Raising a lower bound with T1 and T2 operators, a few at a time: the out-of-plane π and unpaired electrons of the radical cation of formyl cyanide

C₂HNO⁺, the radical cation of formyl cyanide (SMILES O=CC#N, with its heavy atoms numbered from the left). It lies in the xy plane. Bond lengths in Å: O–C2 1.16; C3–N 1.13. We keep 5 electrons in 5 localized ROHF/6-31G orbitals of the doublet, and freeze the other 22. Filled in the mean field: 1 = πz(O–C2), 2 = πz(C3–N). Half filled: 3 = p(O). Empty: 4 = πz*(O–C2), 5 = πz*(C3–N).

Let a_p and b_p remove an up and a down electron from orbital p, and E_pq = a_p†a_q + b_p†b_q. Then H = Σ h_pq E_pq + ½ Σ (pq|rs) (E_pq E_rs − δ_qr E_ps) is defined by these rounded integrals, with h_pq = h_qp and (pq|rs) = (qp|rs) = (rs|pq). Any others are set to zero. That can drop small repulsion integrals, apart from their mean field, which we add to h. With that and the rounding, this H is only a model of the active space. Energies are in millihartree.
h11 = −2686, h22 = −1904, h33 = −2648, h44 = −2004, h55 = −1459, h12 = −60, h14 = −209, h15 = 43, h24 = 64, h25 = −107, h45 = 94
(11|11) = 664, (11|22) = 212, (11|33) = 631, (11|44) = 502, (11|55) = 199, (22|22) = 499, (22|33) = 210, (22|44) = 274, (22|55) = 520, (33|33) = 746, (33|44) = 456, (33|55) = 199, (44|44) = 562, (44|55) = 254, (55|55) = 581
(12|12) = 6, (13|13) = 30, (14|14) = 134, (15|15) = 5, (23|23) = 2, (24|24) = 28, (25|25) = 155, (34|34) = 11, (35|35) = 2, (45|45) = 8
(11|12) = 14, (11|14) = 131, (11|15) = −32, (11|24) = −47, (11|25) = 35, (11|45) = −6, (22|12) = −18, (22|14) = −38, (22|15) = 16, (22|24) = 52, (22|25) = −3, (22|45) = 16, (33|12) = 9, (33|14) = 149, (33|15) = −30, (33|24) = −36, (33|25) = 37, (33|45) = −6, (44|12) = 29, (44|14) = −31, (44|15) = −18, (44|24) = −60, (44|25) = 55, (44|45) = 7, (55|12) = −24, (55|14) = −33, (55|15) = 23, (55|24) = 59, (55|25) = −56, (55|45) = 10
(12|14) = −13, (12|15) = −3, (12|24) = −12, (12|25) = 13, (13|34) = 16, (13|35) = −2, (14|15) = −11, (14|24) = 11, (14|25) = −10, (14|45) = −10, (15|24) = 5, (15|25) = −16, (15|45) = −2, (23|35) = 2, (24|25) = −6, (24|45) = 4, (25|45) = 27

E₀ is the lowest energy of this finite-basis H for N↑ = 3 up and N↓ = 2 down electrons. Write u_p = a_p†a_p and d_p = b_p†b_p for the occupations. ⟨H⟩ is linear in the moments, the expectation values of normal-ordered products, which make up the reduced density matrices (RDMs). As H is real, we can take the state to be real, so that a product and its adjoint have the same moment. Minimizing ⟨H⟩ over all values of the moments that meet a chosen set of necessary conditions is a semidefinite program, and gives a lower bound (the variational 2-RDM method, or bootstrap).

The N-representability conditions that we impose are:
- Sum rules: ⟨(N↑ − 3)X⟩ = ⟨(N↓ − 2)X⟩ = 0, where X is 1, a_p†a_q or b_p†b_q.
- The square O†O has ⟨O†O⟩ ≥ 0 for every real combination O of the operators in a chosen basis, so that their moment matrix ⟨A†B⟩ is positive semidefinite. It has a block for each way of changing N↑ and N↓: a†a (with b†b and 1), a†b, b†a, aa, ba, bb, a†a†, a†b†, b†b†, a, b, a† and b†. Complete blocks give the P (pair), Q (hole pair) and G (particle–hole) conditions.

For a cubic operator O, the three-body terms cancel in the anticommutator {O†, O} = O†O + OO†, which we take as its square. So ⟨{O†, O}⟩ ≥ 0 is one more condition on the same moments (Erdahl). Cubic operators in the basis get blocks of their own, with entries ⟨{A†, B}⟩. The blocks are a†aa (with b†ba), b†bb (with a†ba), a†bb and b†aa, which if complete give the T2 condition, and aaa, baa, bba and bbb, which give T1. As in the T2′ condition, blocks a†aa and b†bb can also take linear operators L′ and L″, through ⟨(O + L′)†(O + L′) + (O + L″)(O + L″)†⟩ ≥ 0. We still write this as ⟨{O†, O}⟩, counting L′ and L″ among O's terms and marking them, as in a1′ and a1″.

This H is small enough to diagonalize, so we do that first. To make a trial state, we take the main kets of the exact lowest state, and optimize and round their amplitudes. This trial state, which we don't normalize, gives an upper bound. In its kets, pq creates the singlet pair a_p†b_q† + a_q†b_p†, pp creates a_p†b_p†, and a lone p creates a_p†.
ψ = 1000|11 22 3⟩ − 179|11 55 3⟩ − 133|22 44 3⟩ + 54|22 34 1⟩ + 29|11 45 3⟩ − 26|11 25 3⟩ − 26|12 55 3⟩ + 23|44 55 3⟩ + 22|22 45 3⟩ − 21|11 44 3⟩ − 16|22 35 1⟩ − 14|15 24 3⟩ − 13|11 23 5⟩ + 12|11 24 3⟩ − 12|14 22 3⟩ + 9|12 44 3⟩ − 9|34 55 1⟩ − 6|11 34 2⟩ − 5|22 55 3⟩ − 5|24 55 3⟩ + 5|25 44 3⟩ − 4|13 22 5⟩ − 3|13 55 2⟩ + 3|14 55 3⟩
Its energy is U ≈ −8228.720, and its correlation energy, counted from its first ket, is 50. The orbitals hold 1.95, 1.93, 1.00, 0.05 and 0.07 electrons. By the gap we mean U minus the lower bound, and by a gain or loss a rise or fall of the lower bound. We also use E₀ to judge our progress and decide when to stop.

We start with every linear and quadratic operator in the basis. The bound is then −8232.12.

At each step we look for single operators or small groups that would rule out the current minimizer, and shortlist them, mainly by cheap estimates that use ψ. We try each candidate by solving again, and keep the one that raises the bound most per operator. Those that we show or work through are picked afterwards: the winner, and a sample that favours large gains and violations. Choices are made before rounding, and ties or very near ties are broken arbitrarily. Gains, losses and computed bounds follow from the rounded gaps, so a very small gain or loss shows as zero. Moments, matrix entries, weights and other diagnostics are each rounded from unrounded values, so they can disagree in the last digits, or show as zero when small. Numbers are computed in floating point unless they are called proved. Proved bounds are rounded outwards, and the windows between them come from the printed numbers, as do percentages. By the minimizer we mean the optimal moments, taken near their analytic centre if they aren't unique.

In tables, O combines the new operators, and perhaps some already in the basis, so that its square has a negative average at the minimizer.

Steps 1 to 6, showing only what we keep:
step | gap | add | O | ⟨{O†, O}⟩ | in ψ | gain
1 | 3.40 | b3b1a1, b4b3a4 | b3b1a1 − 0.1 b4b3a4 | −0.0086 | 0.0023 | 0.74
2 | 2.659 | b3b1a4 | b3b1a1 + 0.7 b3b1a4 − 0.1 b4b3a4 | −0.0037 | 0.0015 | 0.210
3 | 2.449 | b4b3a1 | b3b1a1 − 0.8 b4b3a1 − 0.13 b4b3a4 | −0.0023 | 0.0016 | 0.120
4 | 2.329 | b3b2a1 | b3b1a1 − 0.5 b3b2a1 − 0.4 b4b3a1 − 0.13 b4b3a4 | −0.0019 | 0.0021 | 0.136
5 | 2.193 | b4b3a5 | b3b1a1 + 0.3 b3b1a4 − 0.2 b3b2a1 − 0.11 b4b3a4 + 0.03 b4b3a5 | −0.00066 | 0.00068 | 0.126
6 | 2.067 | b5b3a4 | b3b1a1 − 0.2 b3b2a1 − 0.13 b4b3a4 + 0.03 b5b3a4 + 0.03 b4b3a5 | −0.00031 | 0.00043 | 0.084

The dual solution is a certificate: it writes ⟨H⟩ as the bound plus nonnegative terms, such as weighted squares. A term's slack is its value in ψ, so the slacks add up to the gap and show where the bound, or ψ, falls short. In a tight certificate, an operator's square can therefore have a large weight only if the operator nearly annihilates ψ. A certificate's split into squares isn't unique, so squares that we quote in different places can come from different splits.

Step 7. The gap is 1.983. We try 44 candidates, and show 5.
Terms with most slack, taking at most one from each block: the square of u2 + 0.92 u5 + 0.72 d5 − 1.81 + … with weight 277 has 0.43; the square of a2†b2† − 0.25 a2†b5† + 0.2 a5†b5† + 0.17 a4†b2† + … with weight 217 has 0.21; the square of b4a4 − 0.65 b2a5 − 0.62 b5a2 − 0.32 b1a4 + … with weight 124 has 0.18.
The off-diagonal moments that lower the minimizer's energy most, relative to ψ, are ⟨a2†b2†b4a4⟩ = −0.038 (−0.020 in ψ; coefficient 56 in ⟨H⟩, counting every term with this moment), ⟨d2a2†a4⟩ = 0.002 (0.011 in ψ; coefficient 104 in ⟨H⟩), ⟨b2†b4⟩ = 0.008 (0.016 in ψ; coefficient 128 in ⟨H⟩) and ⟨a2†a4⟩ = 0.003 (0.010 in ψ; coefficient 128 in ⟨H⟩).
Gains from some candidates: a4†b3a3 → 0.003; a1†b4b3, a2†b5b3, a4†b3b1 and a5†b3b2 → 0.180; b2b1a3, b4b2a3 and b5b2a3 → 0.054; b4b1a3 → 0.039; b2b1a4 and b4b1a5 → 0.008.
A larger group can help where its members can't. So when progress is slow, we may also add many of a block's operators at once, and repeatedly drop those that the certificate needs least. Of the groups along the way that are small enough for one step (never over 14) and keep over 15% of the gain that the pruning starts with, we take the one that gains most per operator. Blocks that are hardly violated or lack fewer than four operators are left out. A dash means that the operators added gain too little to be worth pruning, or that pruning left no such group. In blocks a†aa and b†bb the pruning starts from only 64 of the missing operators.
block | lowest eigenvalue if complete | missing operators | gain from all | group left by pruning | its gain | per operator
a†aa | −0.013 | 185 | 1.920 | u1a4, u3a4, a5†a4a2, b1†b4a4, b2†b1a1, d2a4, b2†b5a5, b4†b1a1, d4a4, b5†b1a4, b5†b2a4, d5a4, b5†b1a5, a2″ | 0.227 | 0.016
b†bb | −0.014 | 185 | 1.923 | u1b5, u2b4, u2b5, u3b1, u3b5, a4†b1a1, u4b4, a4†b4a5, a5†b2a2, a5†b4a4, d1b4, d2b5, d3b4, b4′ | 0.362 | 0.026
a†bb | −0.0050 | 50 | 0.630 | a1†b3b1, a1†b4b3, a2†b4b3, a2†b5b3, a4†b3b1, a5†b3b1, a5†b3b2 | 0.243 | 0.035
b†aa | −0.0050 | 50 | 0.717 | b1†a4a1, b1†a5a2, b2†a5a1, b3†a5a2, b3†a5a4, b5†a2a1, b5†a5a4 | 0.124 | 0.018
baa | −0.0065 | 50 | 1.512 | b5a5a1, b2a4a2, b5a4a2, b2a5a2, b4a5a2, b2a5a4, b4a5a4, b5a5a4 | 0.550 | 0.069
bba | −0.0046 | 43 | 1.347 | b4b1a1, b5b2a2, b5b4a2, b5b2a4, b5b4a4, b5b2a5, b5b4a5 | 0.343 | 0.049
We keep b5a5a1, b2a4a2, b5a4a2, b2a5a2, b4a5a2, b2a5a4, b4a5a4 and b5a5a4.

Steps 8 to 10, showing only what we keep:
step | gap | add | O | ⟨{O†, O}⟩ | in ψ | gain
8 | 1.433 | b2a5a1 | b2a5a2 + 0.9 b2a5a4 − 0.6 b2a5a1 + 0.2 b5a5a1 − 0.05 b5a5a4 + 0.04 b4a5a4 | −0.00069 | 0.0011 | 0.064
9 | 1.369 | b5a5a2 | b5a5a2 − 0.9 b5a4a2 − 0.1 b5a5a1 | −0.0010 | 0.00055 | 0.063
10 | 1.306 | b5a2a1, b1a4a1, b1a5a2 | b1a5a2 − 0.8 b2a5a2 − 0.5 b5a2a1 + 0.3 b2a4a2 − 0.2 b1a4a1 | −0.0031 | 0.0021 | 0.210

Step 11. The gap is 1.096. We try 31 candidates, and show 9.
Terms with most slack: the square of u2 + 0.9 u5 + 0.83 d5 − 1.93 + … with weight 154 has 0.19; the square of b1a5a2 − 0.89 b1a4a1 + 0.88 b2a4a2 − 0.87 b5a2a1 + … with weight 24 has 0.15.
add | O | ⟨{O†, O}⟩ | in ψ | gain
a4†b4b2, a4†b5b4, a5†b5b4 | a5†b5b4 + 0.9 a4†b5b4 − 0.2 a4†b4b2 | −0.0028 | 0.0020 | 0.032
b1a2a1 | b5a4a2 − 0.9 b5a5a2 + 0.1 b5a5a1 + 0.03 b1a2a1 | −0.00060 | 0.00021 | 0.065
b1a2a1, b1a5a4 | b1a5a4 − 0.6 b5a4a2 − 0.07 b4a5a4 − 0.03 b1a2a1 | −0.0013 | 0.00013 | 0.087
b4a4a1 | b5a5a2 + 0.9 b4a4a1 − 0.5 b1a5a2 + 0.5 b2a5a2 − 0.4 b2a5a4 − 0.3 b5a5a1 | −0.00016 | 0.00087 | 0.019
b5a4a1 | b5a2a1 + 0.8 b1a4a1 + 0.7 b5a4a1 + 0.7 b2a5a4 − 0.6 b2a4a2 + 0.07 b5a5a4 | −0.00054 | 0.0034 | 0.039
b1a4a2 | b1a5a2 + 0.9 b1a4a2 + 0.3 b2a4a2 | −0.0019 | 0.0013 | 0.056
b4a4a2 | b5a5a2 − 0.5 b5a4a2 − 0.1 b5a5a1 − 0.1 b4a4a2 | −0.00037 | 0.00024 | 0.053
b3b2a3 | b3b2a3 | −0.00029 | 0 | 0.001
b4b2a3 | b3b2a1 + 0.4 b4b3a1 + 0.4 b4b2a3 | −0.0013 | 0.0019 | 0.015
We keep b1a2a1, which takes three electrons from πz(O–C2) and πz(C3–N).

Step 12. The gap is 1.031. We try 31 candidates, and show 4.
Gains from some candidates: a4†b4b2, a4†b5b4 and a5†b5b4 → 0.033; b1a4a2 → 0.042; b3b2a2 → 0.014; b4b2a3 → 0.015.
We again add many operators at once and prune them. In blocks a†aa and b†bb the pruning starts from only 64 of the missing operators.
block | lowest eigenvalue if complete | missing operators | gain from all | group left by pruning | its gain | per operator
a†aa | −0.0074 | 185 | 0.975 | – | – | –
b†bb | −0.0089 | 185 | 0.976 | u1b4, a1†b5a2, u2b5, u3b1, u3b4, a4†b1a1, a5†b4a1, d1b5, d2b4, d3b5, d5b4, b4′ | 0.071 | 0.0059
a†bb | −0.0036 | 50 | 0.376 | a1†b3b1, a1†b4b3, a4†b3b1, a5†b3b1, a5†b3b2 | 0.095 | 0.019
b†aa | −0.0023 | 50 | 0.344 | b1†a4a1, b1†a4a2, b1†a5a2, b1†a5a4, b2†a5a1, b2†a5a4, b3†a3a1, b4†a4a2, b4†a5a2, b4†a5a4, b5†a2a1, b5†a4a2, b5†a5a2, b5†a5a4 | 0.159 | 0.011
baa | −0.0023 | 36 | 0.560 | b1a4a2, b4a4a2, b1a5a4 | 0.159 | 0.053
bba | −0.0033 | 43 | 0.755 | b4b2a1, b5b1a2, b4b2a2, b5b2a2, b5b4a2, b2b1a4, b4b1a4, b4b2a4, b5b2a4, b5b4a4, b5b1a5, b4b2a5, b5b2a5, b5b4a5 | 0.433 | 0.031
We keep b1a4a2, b4a4a2 and b1a5a4.

Step 13. The gap is 0.872. We try 31 candidates, and show 8.
Slack in each block or other part of the certificate, leaving out any that rounds to zero: a†a 0.23, a†b 0.11, b†a 0.02, ba 0.10, bb 0.09, a†a† 0.03, a†b† 0.07, baa 0.15, bba 0.07.
The minimizer has ⟨u4d2⟩ = 0.017 (0.021 in ψ) and ⟨u4⟩ = 0.0249 (0.0225 in ψ). For A = b2a4a1, B = b2a5a4, C = b4a5a1 and D = b1a5a1,
⟨{A†, A}⟩ = 1 − ⟨u1⟩ − ⟨u4⟩ − ⟨d2⟩ + ⟨u1u4⟩ + ⟨u1d2⟩ + ⟨u4d2⟩ = 0.00288
⟨{A†, B}⟩ = ⟨a1†a5⟩ − ⟨u4a1†a5⟩ − ⟨d2a1†a5⟩ = 0.00089, ⟨{B†, B}⟩ = 1 − ⟨u4⟩ − ⟨u5⟩ − ⟨d2⟩ + ⟨u4u5⟩ + ⟨u4d2⟩ + ⟨u5d2⟩ = 0.00191
⟨{A†, C}⟩ = ⟨a4†b2†b4a5⟩ = 0.00102, ⟨{B†, C}⟩ = ⟨a1†b4†b2a4⟩ = −0.00050, ⟨{C†, C}⟩ = 1 − ⟨u1⟩ − ⟨u5⟩ − ⟨d4⟩ + ⟨u1u5⟩ + ⟨u1d4⟩ + ⟨u5d4⟩ = 0.00069
⟨{A†, D}⟩ = ⟨a4†b2†b1a5⟩ = −0.0085, ⟨{B†, D}⟩ = ⟨a1†b1†b2a4⟩ = 0.0037, ⟨{C†, D}⟩ = −⟨b1†b4⟩ + ⟨u1b1†b4⟩ + ⟨u5b1†b4⟩ = −0.0036, ⟨{D†, D}⟩ = 1 − ⟨u1⟩ − ⟨u5⟩ − ⟨d1⟩ + ⟨u1u5⟩ + ⟨u1d1⟩ + ⟨u5d1⟩ = 0.047
So O = A − 0.9B − 0.8C + 0.2D has ⟨{O†, O}⟩ = −0.00079, against 0.0058 in ψ.
Adding b2a4a1, b1a5a1 and b4a5a1 gains 0.103, and separately they gain 0.040, 0.013 and 0.037.
Other candidates:
add | O | ⟨{O†, O}⟩ | in ψ | gain
a4†b5b4, a5†b5b4 | a4†b5b4 + a5†b5b4 | −0.0017 | 0.0026 | 0.015
b2a2a1, b2a4a1, b4a5a1 | b4a5a1 + 0.5 b4a5a2 − 0.2 b2a4a1 − 0.03 b2a2a1 | −0.0011 | 0.00079 | 0.102
b2a4a1 | b2a5a4 − 0.9 b2a4a1 + 0.7 b1a4a1 − 0.3 b2a4a2 + 0.04 b4a5a4 | −0.0021 | 0.0024 | 0.040
b4a4a1 | b4a4a1 − 0.8 b5a5a2 + 0.4 b5a4a2 + 0.2 b4a4a2 | −0.00032 | 0.00016 | 0.042
b4a5a1 | b4a5a2 + 0.9 b4a5a1 − 0.2 b4a4a2 + 0.1 b5a5a1 + 0.04 b1a2a1 | −0.0010 | 0.0010 | 0.037
b2b1a3, b4b2a3, b5b3a5 | b3b2a1 + 0.4 b4b2a3 − 0.03 b2b1a3 + 0.02 b5b3a5 | −0.0013 | 0.00065 | 0.050
b4b1a3 | b3b1a1 + 0.9 b4b1a3 − 0.4 b4b3a1 − 0.08 b4b3a4 + 0.02 b5b3a4 | −0.00048 | 0.0017 | 0.015
We keep b4a4a1, which takes three electrons from πz(O–C2) and πz*(O–C2). Since b4a4a1 takes an electron from the nearly empty πz*(O–C2), and its adjoint puts an electron into the nearly full πz(O–C2), both nearly annihilate ψ, and its square averages to only 0.0010 there. The new certificate has b4a4a1 in the square of b5a5a2 − 0.91 b4a4a1 − 0.35 b5a4a2 − 0.31 b4a4a2 + …, with weight 101, and its cross terms with b4a4a1 supply −57 of the coefficient −120 of ⟨a1†a2⟩ in ⟨H⟩.

Step 14. The gap is 0.830. We try 30 candidates, and show 7.
The minimizer has ⟨d3⟩ = 0.010 (0.003 in ψ) and ⟨u2d2⟩ = 0.957 (0.964 in ψ). For A = b3b2a2, B = b4b1a3, C = b3b1a1 and D = b5b3a5,
⟨{A†, A}⟩ = 1 − ⟨u2⟩ − ⟨d2⟩ − ⟨d3⟩ + ⟨u2d2⟩ + ⟨u2d3⟩ + ⟨d2d3⟩ = 0.0321
⟨{A†, B}⟩ = 0, ⟨{B†, B}⟩ = 1 − ⟨u3⟩ − ⟨d1⟩ − ⟨d4⟩ + ⟨u3d1⟩ + ⟨u3d4⟩ + ⟨d1d4⟩ = 0.0042
⟨{A†, C}⟩ = ⟨a1†b1†b2a2⟩ = 0.0050, ⟨{B†, C}⟩ = ⟨a1†b3†b4a3⟩ = −0.0085, ⟨{C†, C}⟩ = 1 − ⟨u1⟩ − ⟨d1⟩ − ⟨d3⟩ + ⟨u1d1⟩ + ⟨u1d3⟩ + ⟨d1d3⟩ = 0.0191
⟨{A†, D}⟩ = −⟨a2†b2†b5a5⟩ = 0.1717, ⟨{B†, D}⟩ = 0, ⟨{C†, D}⟩ = −⟨a1†b1†b5a5⟩ = 0.0056, ⟨{D†, D}⟩ = 1 − ⟨u5⟩ − ⟨d3⟩ − ⟨d5⟩ + ⟨u5d3⟩ + ⟨u5d5⟩ + ⟨d3d5⟩ = 0.957
So O = A − B − 0.6C − 0.18D has ⟨{O†, O}⟩ = −0.0026, against 0.0028 in ψ.
Adding b3b2a2, b4b1a3 and b5b3a5 gains 0.077, and separately they gain 0.013, 0.015 and 0.016.
Other candidates:
add | O | ⟨{O†, O}⟩ | in ψ | gain
b2a2a1, b2a4a1, b4a5a1 | b4a5a1 − 0.3 b2a4a1 − 0.2 b5a5a1 − 0.07 b2a2a1 | −0.0011 | 0.00051 | 0.095
b2a2a1, b4a5a1 | b4a5a1 − 0.2 b5a5a1 − 0.07 b2a2a1 | −0.00077 | 0.00037 | 0.057
b5a4a1 | b5a2a1 − 0.6 b1a5a2 + 0.6 b4a5a2 + 0.5 b5a4a1 − 0.4 b2a4a2 + 0.04 b5a5a4 | −0.00017 | 0.0014 | 0.026
b4a5a1 | b4a5a2 + 0.9 b4a5a1 − 0.2 b4a4a2 + 0.1 b5a5a1 + 0.04 b1a2a1 | −0.00094 | 0.0010 | 0.034
b4b1a3 | b3b1a1 + 0.9 b4b1a3 − 0.4 b4b3a1 − 0.2 b3b2a1 − 0.07 b4b3a4 + 0.02 b5b3a4 | −0.00040 | 0.0017 | 0.015
b4b2a3 | b3b2a1 + 0.4 b4b3a1 + 0.4 b4b2a3 − 0.02 b4b3a4 | −0.00084 | 0.0017 | 0.008
We keep b4a5a1, which takes three electrons from πz(O–C2), πz*(O–C2) and πz*(C3–N). Since b4a5a1 takes an electron from the nearly empty πz*(O–C2), and its adjoint puts an electron into the nearly full πz(O–C2), both nearly annihilate ψ, and its square averages to only 0.0015 there. The new certificate has b4a5a1 in the square of b2a5a4 + 0.89 b4a5a2 + 0.76 b4a5a1 − 0.65 b5a4a2 + …, with weight 31, and its cross terms with b4a5a1 supply −42 of the coefficient −120 of ⟨a1†a2⟩ in ⟨H⟩.

Step 15. The gap is 0.796. We try 31 candidates, and show 9.
Terms with most slack: the square of a1†a4 − 0.88 u2 − 0.88 u5 + 2.07 + … with weight 146 has 0.13; the square of b1a5a2 − 0.79 b5a2a1 − 0.79 b2a5a4 + 0.71 b2a4a2 + … with weight 27 has 0.09.
The minimizer has ⟨d3⟩ = 0.011 (0.003 in ψ) and ⟨u1d2⟩ = 0.943 (0.947 in ψ). For A = b3b2a1, B = b4b3a1, C = b4b2a3 and D = b4b3a4,
⟨{A†, A}⟩ = 1 − ⟨u1⟩ − ⟨d2⟩ − ⟨d3⟩ + ⟨u1d2⟩ + ⟨u1d3⟩ + ⟨d2d3⟩ = 0.0029
⟨{A†, B}⟩ = ⟨b2†b4⟩ − ⟨u1b2†b4⟩ − ⟨d3b2†b4⟩ = −0.0004, ⟨{B†, B}⟩ = 1 − ⟨u1⟩ − ⟨d3⟩ − ⟨d4⟩ + ⟨u1d3⟩ + ⟨u1d4⟩ + ⟨d3d4⟩ = 0.0022
⟨{A†, C}⟩ = ⟨a1†b3†b4a3⟩ = −0.0087, ⟨{B†, C}⟩ = ⟨a1†b3†b2a3⟩ = −0.0018, ⟨{C†, C}⟩ = 1 − ⟨u3⟩ − ⟨d2⟩ − ⟨d4⟩ + ⟨u3d2⟩ + ⟨u3d4⟩ + ⟨d2d4⟩ = 0.0233
⟨{A†, D}⟩ = −⟨a1†b2†b4a4⟩ = 0.008, ⟨{B†, D}⟩ = −⟨a1†a4⟩ + ⟨d3a1†a4⟩ + ⟨d4a1†a4⟩ = 0.011, ⟨{C†, D}⟩ = ⟨a3†b2†b3a4⟩ = 0.020, ⟨{D†, D}⟩ = 1 − ⟨u4⟩ − ⟨d3⟩ − ⟨d4⟩ + ⟨u4d3⟩ + ⟨u4d4⟩ + ⟨d3d4⟩ = 0.97
So O = A + 0.4B + 0.4C − 0.02D has ⟨{O†, O}⟩ = −0.0013, against 0.0017 in ψ.
Adding b4b2a3 gains 0.015.
Other candidates:
add | O | ⟨{O†, O}⟩ | in ψ | gain
b5†a4a1, b5†a5a1, b5†a5a4 | b5†a5a1 + 0.9 b5†a4a1 + 0.7 b5†a5a4 | −0.0018 | 0.0018 | 0.017
b2a2a1 | b4a5a1 + 0.3 b2a5a1 − 0.24 b5a5a1 − 0.07 b2a2a1 | −0.00054 | 0.00022 | 0.023
b2a4a1 | b2a5a4 − 0.9 b2a4a1 + 0.8 b1a4a1 − 0.3 b2a4a2 + 0.04 b4a5a4 | −0.0015 | 0.0023 | 0.036
b2a4a1, b5a4a1, b1a5a1 | b2a4a1 − 0.9 b2a5a4 − 0.3 b5a4a1 + 0.2 b1a5a1 + 0.2 b2a4a2 | −0.0017 | 0.0029 | 0.116
b1a5a1 | b1a4a2 + 0.9 b1a5a2 − 0.7 b1a4a1 − 0.5 b1a5a4 + 0.3 b2a4a2 − 0.24 b1a5a1 | −0.00026 | 0.00050 | 0.025
b5b3a1 | b3b1a1 − 0.5 b4b3a1 + 0.2 b5b3a1 − 0.13 b4b3a4 + 0.02 b5b3a4 + 0.02 b4b3a5 | −0.00016 | 0.00056 | 0.031
b2b1a3, b4b2a3, b5b3a5 | b3b2a1 + 0.4 b4b2a3 − 0.03 b2b1a3 + 0.02 b5b3a5 | −0.0015 | 0.00065 | 0.058
b4b1a3 | b3b1a1 + 0.9 b4b1a3 − 0.4 b4b3a1 − 0.08 b4b3a4 + 0.02 b5b3a4 | −0.00051 | 0.0017 | 0.014
We keep b2a4a1, b5a4a1 and b1a5a1.

Step 16. The gap is 0.680. We try 26 candidates, and show 9.
The minimizer has ⟨u4d5⟩ = 0.0047 (0.0021 in ψ) and ⟨u1a4†a5⟩ = −0.0085 (−0.0066 in ψ; coefficient 10 in ⟨H⟩). For A = b5†a5a1, B = b5†a4a1 and C = b5†a5a4,
⟨{A†, A}⟩ = ⟨d5⟩ + ⟨u1u5⟩ − ⟨u1d5⟩ − ⟨u5d5⟩ = 0.0022
⟨{A†, B}⟩ = ⟨u1a4†a5⟩ − ⟨d5a4†a5⟩ = −0.0030, ⟨{B†, B}⟩ = ⟨d5⟩ + ⟨u1u4⟩ − ⟨u1d5⟩ − ⟨u4d5⟩ = 0.0031
⟨{A†, C}⟩ = ⟨u5a1†a4⟩ − ⟨d5a1†a4⟩ = −0.0008, ⟨{B†, C}⟩ = −⟨u4a1†a5⟩ + ⟨d5a1†a5⟩ = −0.0009, ⟨{C†, C}⟩ = ⟨d5⟩ + ⟨u4u5⟩ − ⟨u4d5⟩ − ⟨u5d5⟩ = 0.0012
So O = A + 0.9B + 0.7C has ⟨{O†, O}⟩ = −0.0024, against 0.0018 in ψ.
Adding b5†a4a1, b5†a5a1 and b5†a5a4 gains 0.032, though none of them helps alone.
Other candidates:
add | O | ⟨{O†, O}⟩ | in ψ | gain
b2a2a1 | b4a5a1 − 0.3 b4a4a1 − 0.2 b5a5a1 + 0.1 b1a5a1 − 0.07 b2a2a1 | −0.00029 | 0.000086 | 0.024
b4a2a1 | b4a4a1 + 0.8 b4a5a2 + 0.6 b4a5a1 − 0.4 b4a2a1 + 0.2 b2a5a4 − 0.04 b1a5a1 | −0.00015 | 0.000089 | 0.021
b5b3a1 | b3b1a1 − 0.5 b4b3a1 + 0.2 b5b3a1 − 0.13 b4b3a4 + 0.02 b5b3a4 + 0.02 b4b3a5 | −0.00022 | 0.00056 | 0.035
b2b1a3, b4b2a3, b5b2a3 | b3b2a1 + 0.4 b4b2a3 − 0.3 b5b2a3 − 0.03 b2b1a3 | −0.0020 | 0.0010 | 0.037
b2b1a3, b4b2a3, b5b3a5 | b3b2a1 + 0.4 b4b2a3 − 0.03 b2b1a3 + 0.02 b5b3a5 | −0.0018 | 0.00065 | 0.058
b4b1a3 | b3b1a1 + 0.8 b4b1a3 − 0.4 b4b3a1 + 0.25 b3b1a4 − 0.07 b4b3a4 + 0.02 b5b3a4 | −0.00026 | 0.0015 | 0.014
b4b2a3 | b3b2a1 + 0.4 b4b2a3 | −0.00068 | 0.0018 | 0.016
b5b4a3 | b4b3a1 − 0.7 b3b1a1 + 0.6 b5b4a3 + 0.08 b4b3a4 − 0.02 b5b3a4 | −0.00042 | 0.00092 | 0.025
We keep b5b3a1, which takes three electrons from πz(O–C2), p(O) and πz*(C3–N). The new certificate has b5b3a1 in the square of b3b1a1 − 0.41 b4b3a1 + 0.31 b3b1a4 + 0.09 b5b3a1 + …, with weight 165, and its cross terms with b5b3a1 supply 29 of the coefficient 86 of ⟨b1†b5⟩ in ⟨H⟩.

Step 17. The gap is 0.645. We try 24 candidates, and show 5.
Slack by part: a†a 0.14, a†b 0.06, b†a 0.02, ba 0.06, bb 0.10, a†a† 0.01, a†b† 0.04, baa 0.17, bba 0.05.
Gains from some candidates: b5†a4a1, b5†a5a1 and b5†a5a4 → 0.027; b2a2a1 → 0.022; b4b2a3 → 0.013; b5b4a3 → 0.015; b3b1a5 → 0.013.
We again add many operators at once and prune them. In blocks a†aa and b†bb the pruning starts from only 64 of the missing operators.
block | lowest eigenvalue if complete | missing operators | gain from all | group left by pruning | its gain | per operator
a†aa | −0.0044 | 185 | 0.590 | b3†b1a1, b3†b2a2, b3†b5a2, b3†b4a4, b3†b5a4, b3†b4a5, b3†b5a5 | 0.046 | 0.0066
b†bb | −0.0057 | 185 | 0.591 | u1b1, a3†b3a1, u3b1, u3b4, u3b5, a4†b1a1, u4b1, a5†b2a2, d1b5, d2b4, d2b5, d5b4, b1′, b4′ | 0.021 | 0.0015
a†bb | −0.0023 | 50 | 0.235 | a1†b3b1, a1†b4b3, a2†b3b2, a2†b4b3, a4†b3b1, a5†b3b1, a5†b3b2 | 0.057 | 0.0081
b†aa | −0.0013 | 50 | 0.134 | b5†a4a1, b5†a5a1, b5†a5a4 | 0.027 | 0.0090
baa | −0.0018 | 28 | 0.201 | b2a2a1, b4a2a1, b3a4a3, b3a5a3 | 0.082 | 0.021
bba | −0.0026 | 42 | 0.472 | b3b2a2, b2b1a3, b4b1a3, b5b1a3, b5b3a5 | 0.122 | 0.024
We keep b3b2a2, b2b1a3, b4b1a3, b5b1a3 and b5b3a5.

Step 18. The gap is 0.523. We try 22 candidates, and show 6.
Terms with most slack: the square of u2 − 0.93 a1†a4 + 0.87 d5 − 2 + … with weight 129 has 0.09; the square of b2a5a4 − 0.75 b5a4a2 + 0.68 b4a5a2 + 0.61 b5a2a1 + … with weight 42 has 0.07; the square of b3b1a1 − 0.86 b4b1a3 − 0.52 b4b3a1 + 0.36 b3b2a2 + … with weight 75 has 0.05.
The minimizer has ⟨d3⟩ = 0.009 (0.003 in ψ). For A = b5b3a3,
⟨{A†, A}⟩ = 1 − ⟨u3⟩ − ⟨d3⟩ − ⟨d5⟩ + ⟨u3d3⟩ + ⟨u3d5⟩ + ⟨d3d5⟩ = −0.0007
So O = A has ⟨{O†, O}⟩ = −0.00070, against 0 in ψ.
Adding b5b3a3 gains 0.007.
Other candidates:
add | O | ⟨{O†, O}⟩ | in ψ | gain
a2†b3a3 | a2†b3a3 | −0.00046 | 0 | 0.003
b4a2a1 | b4a2a1 + 0.1 b1a5a1 + 0.1 b5a5a1 + 0.07 b1a2a1 | −0.00026 | 0.00014 | 0.019
b5b2a3 | b5b2a3 + 0.65 b3b2a2 − 0.5 b3b2a1 − 0.1 b5b3a5 + 0.025 b4b3a5 + 0.02 b2b1a3 | −0.00011 | 0.0013 | 0.032
b4b3a3, b5b3a3 | b5b3a3 + 0.4 b4b3a3 | −0.0014 | 0 | 0.018
b5b4a3 | b4b3a1 + b5b4a3 + 0.3 b5b3a1 + 0.2 b3b1a4 − 0.02 b2b1a3 | −0.00071 | 0.0011 | 0.013
We keep b5b2a3, which takes three electrons from πz(C3–N), p(O) and πz*(C3–N). The new certificate has b5b2a3 in the square of b4b1a3 − 0.39 b3b2a2 − 0.26 b5b2a3 + 0.16 b5b1a3 + …, with weight 157, and its cross terms with b5b2a3 supply −13 of the coefficient −16 of ⟨d5b1†b2⟩ in ⟨H⟩.

Step 19. The gap is 0.491. We try 22 candidates, and show 6.
The minimizer has ⟨u2d4⟩ = 0.0211 (0.0219 in ψ). For A = b4a2a1, B = b1a5a1, C = b5a5a1 and D = b1a2a1,
⟨{A†, A}⟩ = 1 − ⟨u1⟩ − ⟨u2⟩ − ⟨d4⟩ + ⟨u1u2⟩ + ⟨u1d4⟩ + ⟨u2d4⟩ = 0.00459
⟨{A†, B}⟩ = ⟨a2†b4†b1a5⟩ = −0.0044, ⟨{B†, B}⟩ = 1 − ⟨u1⟩ − ⟨u5⟩ − ⟨d1⟩ + ⟨u1u5⟩ + ⟨u1d1⟩ + ⟨u5d1⟩ = 0.048
⟨{A†, C}⟩ = ⟨a2†b4†b5a5⟩ = −0.0053, ⟨{B†, C}⟩ = −⟨b1†b5⟩ + ⟨u1b1†b5⟩ + ⟨u5b1†b5⟩ = −0.001, ⟨{C†, C}⟩ = 1 − ⟨u1⟩ − ⟨u5⟩ − ⟨d5⟩ + ⟨u1u5⟩ + ⟨u1d5⟩ + ⟨u5d5⟩ = 0.047
⟨{A†, D}⟩ = −⟨b1†b4⟩ + ⟨u1b1†b4⟩ + ⟨u2b1†b4⟩ = −0.0625, ⟨{B†, D}⟩ = −⟨a2†a5⟩ + ⟨u1a2†a5⟩ + ⟨d1a2†a5⟩ = −0.007, ⟨{C†, D}⟩ = ⟨a2†b1†b5a5⟩ = 0.025, ⟨{D†, D}⟩ = 1 − ⟨u1⟩ − ⟨u2⟩ − ⟨d1⟩ + ⟨u1u2⟩ + ⟨u1d1⟩ + ⟨u2d1⟩ = 0.941
So O = A + 0.1B + 0.1C + 0.07D has ⟨{O†, O}⟩ = −0.00031, against 0.00014 in ψ.
Adding b4a2a1 gains 0.017.
Other candidates:
add | O | ⟨{O†, O}⟩ | in ψ | gain
a2†b3a3 | a2†b3a3 | −0.00053 | 0 | 0.004
b2a2a1 | (no short one found with round coefficients and a sizeable violation) | – | – | 0.019
b3b1a3, b4b3a3, b5b3a3 | b5b3a3 + 0.6 b3b1a3 + 0.2 b4b3a3 | −0.0022 | 0 | 0.036
b3b1a3, b5b3a3 | b5b3a3 + 0.7 b3b1a3 | −0.0022 | 0 | 0.030
b5b3a3 | b5b3a3 | −0.00074 | 0 | 0.007
We keep b2a2a1, which takes three electrons from πz(O–C2) and πz(C3–N).

Step 20. The gap is 0.472. We try 21 candidates, and show 10.
(a) The minimizer has ⟨d3⟩ = 0.009 (0.003 in ψ). For A = b5b3a3,
⟨{A†, A}⟩ = 1 − ⟨u3⟩ − ⟨d3⟩ − ⟨d5⟩ + ⟨u3d3⟩ + ⟨u3d5⟩ + ⟨d3d5⟩ = −0.0008
So O = A has ⟨{O†, O}⟩ = −0.00080, against 0 in ψ.
Adding b5b3a3 gains 0.011.
(b) The minimizer has ⟨u2d4⟩ = 0.0213 (0.0219 in ψ) and ⟨a2†b4†b1a5⟩ = −0.0044 (−0.0033 in ψ; coefficient −20 in ⟨H⟩). For A = b4a2a1, B = b1a5a1, C = b1a2a1 and D = b2a2a1,
⟨{A†, A}⟩ = 1 − ⟨u1⟩ − ⟨u2⟩ − ⟨d4⟩ + ⟨u1u2⟩ + ⟨u1d4⟩ + ⟨u2d4⟩ = 0.00456
⟨{A†, B}⟩ = ⟨a2†b4†b1a5⟩ = −0.0044, ⟨{B†, B}⟩ = 1 − ⟨u1⟩ − ⟨u5⟩ − ⟨d1⟩ + ⟨u1u5⟩ + ⟨u1d1⟩ + ⟨u5d1⟩ = 0.048
⟨{A†, C}⟩ = −⟨b1†b4⟩ + ⟨u1b1†b4⟩ + ⟨u2b1†b4⟩ = −0.0623, ⟨{B†, C}⟩ = −⟨a2†a5⟩ + ⟨u1a2†a5⟩ + ⟨d1a2†a5⟩ = −0.006, ⟨{C†, C}⟩ = 1 − ⟨u1⟩ − ⟨u2⟩ − ⟨d1⟩ + ⟨u1u2⟩ + ⟨u1d1⟩ + ⟨u2d1⟩ = 0.941
⟨{A†, D}⟩ = −⟨b2†b4⟩ + ⟨u1b2†b4⟩ + ⟨u2b2†b4⟩ = 0.0162, ⟨{B†, D}⟩ = ⟨a2†b2†b1a5⟩ = 0.005, ⟨{C†, D}⟩ = −⟨b1†b2⟩ + ⟨u1b1†b2⟩ + ⟨u2b1†b2⟩ = 0.003, ⟨{D†, D}⟩ = 1 − ⟨u1⟩ − ⟨u2⟩ − ⟨d2⟩ + ⟨u1u2⟩ + ⟨u1d2⟩ + ⟨u2d2⟩ = 0.94
So O = A + 0.1B + 0.07C − 0.02D has ⟨{O†, O}⟩ = −0.00034, against 0.000074 in ψ.
Adding b4a2a1 gains 0.023.
(c) The minimizer has ⟨d3⟩ = 0.009 (0.003 in ψ) and ⟨u3b1†b5⟩ = 0.0170 (0.0139 in ψ; coefficient −60 in ⟨H⟩). For A = b5b3a3 and B = b3b1a3,
⟨{A†, A}⟩ = 1 − ⟨u3⟩ − ⟨d3⟩ − ⟨d5⟩ + ⟨u3d3⟩ + ⟨u3d5⟩ + ⟨d3d5⟩ = −0.0008
⟨{A†, B}⟩ = ⟨b1†b5⟩ − ⟨u3b1†b5⟩ − ⟨d3b1†b5⟩ = −0.0011, ⟨{B†, B}⟩ = 1 − ⟨u3⟩ − ⟨d1⟩ − ⟨d3⟩ + ⟨u3d1⟩ + ⟨u3d3⟩ + ⟨d1d3⟩ = 0.0001
So O = A + 0.7B has ⟨{O†, O}⟩ = −0.0023, against 0 in ψ.
Adding b3b1a3 and b5b3a3 gains 0.038, and separately they gain 0.000 and 0.011.
Gains from other candidates: a2†b3a3 → 0.009; b5†a4a1, b5†a5a1 and b5†a5a4 → 0.010; b3a3a1, b3a4a3 and b3a5a3 → 0.032; b3a5a3 → 0.002; b4b2a2, b5b4a2 and b5b1a5 → 0.019; b5b3a2 → 0.003; b3b1a5 → 0.011.
We keep b4a2a1, which takes three electrons from πz(O–C2), πz(C3–N) and πz*(O–C2). To see why b4a2a1 and b1a2a1 go together, note that b4a2a1|22 34 1⟩ = −b1a2a1|11 22 3⟩ and b4a2a1|14 22 3⟩ = b1a2a1|11 22 3⟩. In ψ, |22 34 1⟩, |14 22 3⟩ and |11 22 3⟩ have amplitudes 54, −12 and 1000, so they cancel in b4a2a1 + 0.066 b1a2a1. Its square averages to 0.00065 in ψ, against 0.0048 for b4a2a1 alone. The new certificate has b4a2a1 in the square of b2a5a4 − 0.97 b4a2a1 + 0.83 b2a5a2 + 0.4 b4a4a1 + …, with weight 41, and its cross terms with b4a2a1 supply −32 of the coefficient −68 of ⟨u1a2†a4⟩ in ⟨H⟩.

Step 21. The gap is 0.449. We try 20 candidates, and show 11.
(a) The minimizer has ⟨u2d3⟩ = 0.008 (0.003 in ψ). For A = a2†b3a3,
⟨{A†, A}⟩ = ⟨u2⟩ − ⟨u2u3⟩ − ⟨u2d3⟩ + ⟨u3d3⟩ = −0.00024
So O = A has ⟨{O†, O}⟩ = −0.00024, against 0 in ψ.
Adding a2†b3a3 gains 0.004.
(b) The minimizer has ⟨d3⟩ = 0.008 (0.003 in ψ) and ⟨u3b1†b5⟩ = 0.0167 (0.0139 in ψ; coefficient −60 in ⟨H⟩). For A = b5b3a3 and B = b3b1a3,
⟨{A†, A}⟩ = 1 − ⟨u3⟩ − ⟨d3⟩ − ⟨d5⟩ + ⟨u3d3⟩ + ⟨u3d5⟩ + ⟨d3d5⟩ = −0.0006
⟨{A†, B}⟩ = ⟨b1†b5⟩ − ⟨u3b1†b5⟩ − ⟨d3b1†b5⟩ = −0.0009, ⟨{B†, B}⟩ = 1 − ⟨u3⟩ − ⟨d1⟩ − ⟨d3⟩ + ⟨u3d1⟩ + ⟨u3d3⟩ + ⟨d1d3⟩ = 0.0001
So O = A + 0.7B has ⟨{O†, O}⟩ = −0.0018, against 0 in ψ.
Adding b3b1a3 and b5b3a3 gains 0.031, and separately they gain 0.000 and 0.011.
Gains from other candidates: b3a3a1, b3a4a3 and b3a5a3 → 0.032; b3a5a3 → 0.001; b5b3a2 → 0.003; b3b1a3, b4b3a3 and b5b3a3 → 0.042; b4b2a3 → 0.003; b4b3a3 and b5b3a3 → 0.028; b5b3a3 → 0.011; b5b4a3 → 0.008; b3b1a5 → 0.011.
We keep b3b1a3 and b5b3a3. The new certificate has b3b1a3 in the square of b5b3a3 + 0.54 b3b1a3, with weight 35, and its cross terms with b3b1a3 supply 38 of the coefficient 86 of ⟨b1†b5⟩ in ⟨H⟩.

Step 22, showing only what we keep:
step | gap | add | O | ⟨{O†, O}⟩ | in ψ | gain
22 | 0.418 | b3b1a5 | (no short one found with round coefficients and a sizeable violation) | – | – | 0.016

Step 23. The gap is 0.402. We try 40 candidates, and show 4.
Slack by part: a†a 0.117, a†b 0.028, b†a 0.005, ba 0.049, bb 0.046, a†a† 0.001, a†b† 0.014, baa 0.078, bba 0.064.
Gains from some candidates: b5†a4a1, b5†a5a1 and b5†a5a4 → 0.000; b4b2a3 → 0.000; b4b3a3 → 0.011; b5b4a3 → 0.011.
We again add many operators at once and prune them. In blocks a†aa and b†bb the pruning starts from only 64 of the missing operators.
block | lowest eigenvalue if complete | missing operators | gain from all | group left by pruning | its gain | per operator
a†aa | −0.0032 | 185 | 0.348 | – | – | –
b†bb | −0.0035 | 185 | 0.348 | u1b1, a1†b1a4, a1†b4a4, a1†b5a4, u2b1, u2b5, u3b1, u4b1, a5†b1a4, d2b1, d3b1, b4†b5b2, d5b1, b5″ | 0.015 | 0.0011
a†bb | −0.0010 | 50 | 0.097 | a1†b3b1, a1†b4b3, a1†b5b3, a2†b4b3, a4†b3b1, a5†b3b1, a5†b3b2 | 0.021 | 0.0030
b†aa | −0.00071 | 50 | 0.076 | b1†a4a1, b1†a5a1, b1†a5a4, b2†a4a1, b2†a5a1, b5†a4a2, b5†a5a2, b5†a5a4 | 0.032 | 0.0040
baa | −0.00071 | 26 | 0.086 | b3a3a1, b5a3a1, b4a3a2, b5a3a2, b1a4a3, b3a4a3, b5a4a3, b3a5a3, b5a5a3 | 0.066 | 0.0073
bba | −0.0015 | 33 | 0.243 | b4b2a1, b5b2a1, b5b1a2, b4b2a2, b5b2a2, b5b4a2, b4b2a4, b5b2a4, b5b4a4, b5b1a5, b4b2a5, b5b2a5, b5b4a5 | 0.152 | 0.012
We keep b4b2a1, b5b2a1, b5b1a2, b4b2a2, b5b2a2, b5b4a2, b4b2a4, b5b2a4, b5b4a4, b5b1a5, b4b2a5, b5b2a5 and b5b4a5.

At step 6 we also tried adding many operators at once and pruning them, but got no better small group. With 54 operators added, the bound is −8228.970 and the gap is 0.250. We stop here to keep the program small.

Gains from completing one block: a†aa → 0.197; b†bb → 0.197; a†bb → 0.040; b†aa → 0.063; aaa → 0.000; baa → 0.028; bba → 0.091; bbb → 0.000.
Completing every cubic block would leave a gap of 0.052.

To see which of the first 18 choices still matter, we take each out of the final basis in turn:
operators | gain when added | loss if removed now
b3b1a1, b4b3a4 | 0.74 | 0.832
b3b1a4 | 0.210 | 0.059
b4b3a1 | 0.120 | 0.128
b3b2a1 | 0.136 | 0.045
b4b3a5 | 0.126 | 0.070
b5b3a4 | 0.084 | 0.018
b5a5a1, b2a4a2, b5a4a2, b2a5a2, b4a5a2, b2a5a4, b4a5a4, b5a5a4 | 0.550 | 0.591
b2a5a1 | 0.064 | 0.027
b5a5a2 | 0.063 | 0.077
b5a2a1, b1a4a1, b1a5a2 | 0.210 | 0.188
b1a2a1 | 0.065 | 0.021
b1a4a2, b4a4a2, b1a5a4 | 0.159 | 0.052
b4a4a1 | 0.042 | 0.053
b4a5a1 | 0.034 | 0.026
b2a4a1, b5a4a1, b1a5a1 | 0.116 | 0.042
b5b3a1 | 0.035 | 0.017
b3b2a2, b2b1a3, b4b1a3, b5b1a3, b5b3a5 | 0.122 | 0.141
b5b2a3 | 0.032 | 0.028

Call an orbital full if it holds over 1.5 electrons in ψ, empty if under 0.5, and otherwise half-full. This is what the bound loses when a whole class of operators is taken out of the basis, leaving aside the constant and any linear operators:
takes electrons from | puts them into | operators | loss
full, full, full | – | 2 | 0.052
empty, full, full | – | 15 | 1.059
empty, empty, full | – | 16 | 1.099
empty, empty, empty | – | 4 | 0.391
full, full, half-full | – | 4 | 0.837
empty, full, half-full | – | 7 | 0.368
full, half-full, half-full | – | 1 | 0.026
empty, half-full, half-full | – | 1 | 0.035
empty, empty, half-full | – | 4 | 0.331

The sum-of-squares certificate for the conditions that we chose, rounded to rational numbers and verified in exact arithmetic, proves E₀ ≥ −8228.970. These are some of its main squares:
weight | operator | slack
708 | b5a5 + 0.17 b2a2 + 0.15 b5a4 + 0.11 b4a5 + … | 0.004
367 | b2a5a2 − 0.35 b4a4a1 − 0.24 b5a5a2 + 0.18 b4a5a2 + … | 0.005
204 | b5b2a2 − 0.26 b5b2a5 + 0.18 b5b2a4 + 0.16 b4b2a2 + … | 0.003
156 | b4b1a3 − 0.4 b3b2a2 − 0.39 b5b2a3 + 0.19 b3b1a1 + … | 0.029
138 | b3b1a1 − 0.54 b4b3a1 + 0.36 b3b1a4 − 0.24 b3b2a1 + … | 0.028
127 | b5a4a2 − 0.66 b2a5a4 + 0.44 b5a2a1 − 0.44 b5a5a2 + … | 0.009
Note that b5a5|11 55 3⟩ = b2a2|11 22 3⟩. These kets have amplitudes −179 and 1000 in ψ, so they cancel in b5a5 + 0.18 b2a2. Its square averages to 0.0013 in ψ, against 0.032 for b5a5 alone.

With the trial state, we have proved −8228.970 ≤ E₀ ≤ −8228.719, a window of 0.251, or 0.50% of ψ's correlation energy. Our earlier diagonalization gave E₀ ≈ −8228.771, so the lower bound is off by 0.199 and the upper by 0.052.